Temple and Schur bounds for Cr₄ as a three-armed star

All 4 sites are Cr³⁺ (s = 3/2). H = Σ J Sᵢ·Sⱼ over 3 bonds (model values, cm⁻¹):
J = 10 on 1–2, 1–4
J = 8 on 1–3
Bound E(S), the lowest energy of total spin S, and find the ground state's spin.

Bounds are rounded outwards (lower ones down, upper ones up), and the terms of Schur's sum are rounded up. Errors and differences come from the printed numbers.

With S(…) summing spins, H is H₀ = 10 S₁·S(2,3,4) plus V = −2 S₁·S₃. If S(2,4) and S(2,3,4) have spins a and b, H₀ has Kambe's levels ε = −5 b(b+1) + 5 S(S+1) − 18.75. Also −2 S₁·S₃ ≥ −2×(3/2)×(3/2) = −4.5.

By Weyl, a sector's nth level is at least its nth ε − 4.5; ρ is this bound for n = 2. Its first Kambe state has ⟨H⟩ = η ≥ E, where each bond of V adds J × projection factors × the dot product of the groups it joins. V's squared elements w to other states follow from 6j symbols, and only nonzero ones are listed. Temple gives E ≥ η − Σw/(ρ − η) if η < ρ. The Schur complement gives E ≥ L if L < ρ and Σ w/(ε − 4.5 − L) ≤ η − L.

S = 3, 10 multiplets: (a, b) = (3, 9/2) at ε = −82.5, (2, 7/2) at −37.5, (3, 7/2) at −37.5, (1, 5/2) at −2.5, …
  η = −82.5 − 2×(1/3)×(−33/4) = −77, and ρ = −42.
  To (3, 7/2) at −37.5: w = 2²×5/4 = 5
  Temple: E ≥ −77 − 5/35 ≥ −77.143.
  Schur: L = −77.143 works, as 5/35.143 ≤ 0.1423 ≤ 0.143.

S = 2, 11 multiplets: (a, b) = (2, 7/2) at ε = −67.5, (3, 7/2) at −67.5, (1, 5/2) at −32.5, (2, 5/2) at −32.5, …
  η = −67.5 − 2×(3/7)×(−27/4) = −432/7, between −61.7143 and −61.7142. The lowest ε is degenerate, so Weyl's E ≥ −72 stands.

Diagonalization certifies −77.121295 ≤ E(3) ≤ −77.121294. Errors from that upper end, relative to η − E ≈ −77 + 77.121294 = 0.121294, with Schur and Ritz keeping the lowest Kambe states exactly:
  Weyl: ≥ −87 (8144%)
  Temple: ≥ −77.143 (18%)
  1 state: ≥ −77.143 (18%), ≤ −77 (100%)
  3 states: ≥ −77.121329 (0.029%), ≤ −77.12075 (0.45%)
  6 states: ≥ −77.121295 (<0.01%), ≤ −77.121293 (<0.01%)

For other spins Weyl gives E(1) ≥ −57 from (1, 5/2), E(4) ≥ −47 from (3, 9/2), E(0) ≥ −42 from (0, 3/2), and no less for the rest. So S = 3 is lowest, by between −72 + 77.121294 = 5.121294 and −61.7142 + 77.121295 = 15.407095 cm⁻¹.